First hole band in a continuum model of alternately twisted trilayer WSe₂ at 3°

Take a moiré period of 6.3 nm and a mass of 0.43 mₑ, rounded so that a wave p = (h, j), in reciprocal vectors 60° apart, costs 118|p|² = 118(h² + hj + j²) meV. Summing over g = (1, 0), (−1, 1), (0, −1), and with illustrative couplings, one valley's holes see −42 Σ cos(g·r + 90°) in layer 1, −84 Σ cos(g·r − 90°) in layer 2 and −42 Σ cos(g·r + 90°) in layer 3. Tunnelling out of layer 2 multiplies by −6 Σ exp(iq·r), over q = (−1/3, −1/3), (2/3, −1/3), (−1/3, 2/3). Bloch vector k has p = k + G + K in layers 1 and 3 and k + G − K in layer 2, with K = (1/3, 1/3). G is any reciprocal vector. With bands E₁(k) ≤ E₂(k) ≤ …, bound the first one's width W and the gap Δ = min E₂ − max E₁, and test whether the band is topological.

Bounds not marked as approximate are rounded outwards (lower ones down, upper ones up), scaled squared distances up and margins down. Percentages and bounds on W and Δ come from the printed numbers.

The potential is at least −218.3 and the tunnelling at most 25.5 in norm, so H ≥ 118|p|² − 243.8. Using that on the waves beyond a cutoff, in the Schur complement, gives a lower matrix to set against Ritz's. At Γ and ±K, combine each wave with its turns by 120°, which takes (1, 0) to (−1, 1), and by 240°, weighted by 1, ωᵐ and ω²ᵐ, with ω = exp(2πi/3). H conserves this rotation index m, and the waves with |p|² ≤ 1/3 give these small matrices:

k | m | layer: diagonal entry | size of coupling | lowest level ≤ | with more waves
Γ | 0 | 1: 118/3 − 42 cos 90° = 118/3; 2: 118/3 − 84 cos 90° = 118/3; 3: 118/3 − 42 cos 90° = 118/3 | 12, 12 | 22.37 | [12.21, 12.22]
Γ | 1 | 1: 118/3 − 42 cos 210° ≈ 75.71; 2: 118/3 − 84 cos 210° ≈ 112.08; 3: 118/3 − 42 cos 210° ≈ 75.71 | 6, 6 | 73.83 | [37.10, 37.11]
Γ | 2 | 1: 118/3 − 42 cos 330° ≈ 2.96; 2: 118/3 − 84 cos 330° ≈ −33.41; 3: 118/3 − 42 cos 330° ≈ 2.96 | 6, 6 | −35.29 | [−74.33, −74.32]
K | 0 | 1: 118/3 − 42 cos 90° = 118/3; 2: 0; 3: 118/3 − 42 cos 90° = 118/3 | 6√3, 6√3 | −4.88 | [−77.91, −77.90]
K | 1 | 1: 118/3 − 42 cos 330° ≈ 2.9603; 3: 118/3 − 42 cos 330° ≈ 2.9603 | 0 | 2.97 | [−9.88, −9.87]
K | 2 | 1: 118/3 − 42 cos 210° ≈ 75.71; 3: 118/3 − 42 cos 210° ≈ 75.71 | 0 | 75.71 | [47.14, 47.15]
−K | 0 | 1: 0; 2: 118/3 − 84 cos 90° = 118/3; 3: 0 | 6√3, 6√3 | −4.88 | [−24.53, −24.52]
−K | 1 | 2: 118/3 − 84 cos 330° ≈ −33.41 | – | −33.41 | [−74.25, −74.24]
−K | 2 | 2: 118/3 − 84 cos 210° ≈ 112.08 | – | 112.08 | [41.60, 41.61]

In the whole zone |k| ≤ 1/√3, and one lower matrix serves for all levels below −8 if the omitted waves lie higher:

waves | omitted waves at least | upper − lower for E₁ and E₂ at the corners
36 | 118(√(13/3) − 1/√3)² − 243.8 ≈ 23 | up to about 91
63 | 118(√(19/3) − 1/√3)² − 243.8 ≈ 200 | up to about 1.8
108 | 118(√(31/3) − 1/√3)² − 243.8 ≈ 577 | up to about 0.032
162 | 118(√(49/3) − 1/√3)² − 243.8 ≈ 1172 | up to about 0.00017

The rotations and a mirror with complex conjugation leave 1/6 of the zone, a triangle with corners Γ = (0, 0), K′ = (2/3, −1/3) and K = (1/3, 1/3) (K′ is equivalent to −K). Cut it into cells, and let μ ≤ E₁ be the lower matrix's least eigenvalue. For any point c, μ − 118|k − c|² is concave in k, so its least value at the corners bounds the whole cell. With rounded entries, four triangles give E₁ ≥ −83.89:

corners | μ there | c | 118 × squared distance to c | least difference
Γ, (1/3, −1/6), (1/6, 1/6) | −74.33, −74.72, −75.99 | (0.17, 0.02) | 3.86, 3.67, 2.49 | −78.48
(1/6, 1/6), (1/3, −1/6), K | −75.99, −74.72, −77.91 | (0.33, 0.11) | 2.44, 8.93, 5.98 | −83.89
(1/3, −1/6), (1/2, 0), K | −74.72, −75.97, −77.91 | (0.33, 0.11) | 8.93, 2.64, 5.98 | −83.89
(1/3, −1/6), K′, (1/2, 0) | −74.72, −74.25, −75.97 | (0.49, −0.14) | 3.48, 4.07, 2.49 | −78.46

From above, freeze each cell's lowest state at its centre. Its energy is convex in k, so the corners prove E₁ ≤ −66.30:

corners | frozen state's energy there
Γ, (1/3, −1/6), (1/6, 1/6) | −70.70, −71.44, −72.24
(1/6, 1/6), (1/3, −1/6), K | −75.06, −66.32, −71.23
(1/3, −1/6), (1/2, 0), K | −66.30, −75.03, −71.25
(1/3, −1/6), K′, (1/2, 0) | −71.43, −70.61, −72.21

E₂ is bounded from below like E₁, after adding to the lower matrix a large multiple of the projector on the centre's lowest state, which has rank one. Conversely, E₁ ≤ −77.90618 at K, E₁ ≥ −74.24940 at −K and E₂ ≤ −24.52030 at −K, so Δ ≤ 49.72910 and W ≥ 3.65678. The slack is the distance to that, as a share of it. Now bisect the worst cell repeatedly, each half keeping its parent's bound if that is better. Here the corner values and distances aren't rounded.

triangles, at most | min E₁ ≥ | max E₁ ≤ | min E₂ ≥ | W ≤ | slack | time
4 | −83.78 | −66.30 | −24.86 | 17.48 | 378% | 0.6 s
16 | −78.00 | −72.23 | −24.53 | 5.77 | 58% | 2.7 s
64 | −77.907 | −74.162 | −24.521 | 3.745 | 2.4% | 6.1 s
256 | −77.90623 | −74.24927 | −24.52037 | 3.65696 | 0.0049% | 9.8 s

So 3.65678 ≤ W ≤ 3.65696 and 49.72890 ≤ Δ ≤ 49.72910 meV. The band is isolated, with Δ/W ≥ 13, and has m = 2, 0 and 1 at Γ, K and −K. Up to sign, their sum is the Chern number modulo 3, so that is a multiple of 3, perhaps zero.

As the bias (half of which is added to layer 1, and half taken from the last layer) varies from its 0 meV, these are the lowest state's m and the least margin by which it lies below the next:

bias | Γ | K | −K
0 | 2, by 64 | 0, by 68 | 1, by 49
5 | 2, by 62 | 0, by 65 | 1, by 48
15 | 2, by 57 | 0, by 60 | 1, by 43
40 | 2, by 44 | 0, by 48 | 1, by 31
80 | 2, by 25 | 0, by 28 | 1, by 11